Two qubits, and one mode with rotating-wave coupling

With Pauli matrices X, Y, Z and an untruncated oscillator a, in units of a's quantum,
H = Z₁ + Z₂ + a†a + [(X₁ − iY₁ + 0.5X₂ − 0.5iY₂)a† + h.c.].
Bound the ground energy E from below, by sums of squares and by constraints on the ground state's moments.

Bounds are rounded outwards (lower ones down, upper ones up). Gaps and percentages come from the printed numbers.

H is real and commutes with Z₁Z₂(−1)^(a†a). A Ritz state with up to 2 quanta gives E ≤ −3.0160912, which is S ≈ 1.02 below the uncoupled level at −2.000. Dropping the square A†A with A = X₁ − iY₁ + 0.5X₂ − 0.5iY₂ + a leaves −2.5 − Z₁ + 0.5Z₂ − X₁X₂ − Y₁Y₂, so E ≥ −5.0000, a gap of 1.9 S.

Any other squares A†A may be dropped too, if what remains acts on the qubits alone. Letting A combine a, a† and qubit operators of the same symmetry gives −3.7341, closing 64% of that gap. Further terms in A, the best pair first, with the runners-up in brackets:
Z₁a and Z₁a†: −3.0403, 99% closed (in their place, the pair with Z₁Z₂a would reach about −3.2972 and that with Z₂a −3.4816).
Z₂a and Z₂a†: −3.0265, 99% closed (in their place, the pair with Z₁Z₂a would reach about −3.0265 and that with X₁X₂a −3.0399).

Pruned and rounded, such a certificate is H = R + Σ Qᵢⱼvᵢ†vⱼ, with Q positive semidefinite and given by its lower triangle:
v = (X₁, iY₁, X₂, iY₂, a, a†, Z₁a, Z₁a†, Z₂a, Z₂a†),
Q = [0.776; −0.337, 0.776; 0.009, −0.049, 0.513; −0.049, 0.009, −0.417, 0.513; 0.326, −0.326, 0.221, −0.221, 0.283; 0.182, 0.182, 0.043, 0.043, 0, 0.234; −0.303, 0.303, 0.011, −0.011, −0.166, 0, 0.168; 0.189, 0.189, −0.011, −0.011, 0, 0.166, 0, 0.167; −0.002, 0.002, −0.178, 0.178, −0.08, 0, −0.009, 0, 0.071; 0.002, 0.002, 0.058, 0.058, 0, 0.08, 0, 0.009, 0, 0.077].
Expanding reproduces H's terms with oscillators, for example:
X₁a: 0.326 + 0.182 + 0.303 + 0.189 = 1
iY₁a: 0.303 + 0.189 + 0.326 + 0.182 = 1
X₂a: 0.221 + 0.043 + 0.178 + 0.058 = 0.5
iY₂a: 0.178 + 0.058 + 0.221 + 0.043 = 0.5
a†a: 0.283 + 0.234 + 0.168 + 0.167 + 0.071 + 0.077 = 1
X₁Z₂a: −0.002 + 0.002 = 0
iY₁Z₂a: −0.002 + 0.002 = 0
Z₁X₂a: 0.011 − 0.011 = 0
iZ₁Y₂a: 0.011 − 0.011 = 0
Z₁a†a: −2·0.166 + 2·0.166 = 0
What remains is R = −3.056 − 0.006(Z₁ − Z₂) − 0.018(X₁X₂ + Y₁Y₂ + Z₁Z₂), whose lowest eigenvalue gives E ≥ −3.076. This short version closes 97% of the first gap.

Allowing every A that is linear in the oscillator is the same as minimizing ⟨H⟩ over moments of degree 2 with all ⟨A†A⟩ ≥ 0, and gives −3.0265. An eigenstate also has ⟨[H, O]⟩ = 0.
A ground state has ⟨O†[H, O]⟩ ≥ 0 as well, since O cannot lower its energy. One case limits the fourth moment:
O = a²: ⟨2X₁a†²a − 2iY₁a†²a + X₂a†²a − iY₂a†²a + 2a†²a²⟩ ≤ 0.

In the table O runs over the products whose commutator fits the degree, and ⟨Oᵢ†[H, Oⱼ]⟩ is a positive matrix.
constraints | moments | lower bound | gap/S | time
degree 2: squares | 27 | −3.0265 | 0.010 | 10 ms
and [H, O] | 27 | −3.0265 | 0.010 | 20 ms
and O†[H, O] | 27 | −3.0265 | 0.010 | 30 ms
degree 4: squares alone | 65 | −3.0265 | 0.010 | 30 ms
and O†[H, O] for O = a² | 65 | −3.0265 | 0.010 | 30 ms
and [H, O] | 65 | −3.0265 | 0.010 | 40 ms
and O†[H, O] | 65 | −3.0160938* | 2.5e-6 | 0.2 s
*Proved, but the solver was too inaccurate to tell whether these constraints give more.
Squares of degree 4 alone gain nothing, as their quartic terms cannot cancel. The solver's residuals are bounded with the ground state's ‖aᵏψ‖ ≤ 3ᵏ, which follows from taking those powers for O. Maximizing ⟨H⟩ under the last row's constraints gives E ≤ −2.86 with no trial state.

With ⟨H⟩ held below the Ritz bound, the sixth row encloses these moments of the equal mixture of ground states:
moment | first row's optimum (uncertified) | proved
⟨Z₁⟩ | −0.228 | [−0.25, −0.20]
⟨Z₂⟩ | −0.535 | [−0.59, −0.49]
⟨X₁a⟩ | −0.697 | [−0.83, −0.57]
⟨iY₁a⟩ | −0.697 | [−0.83, −0.57]
⟨X₂a⟩ | −0.582 | [−0.71, −0.46]
⟨iY₂a⟩ | −0.582 | [−0.71, −0.46]
⟨a²⟩ | within 1e-4 of 0 | [−0.35, 0.35]
⟨a†a⟩ | 1.689 | [1.41, 1.99]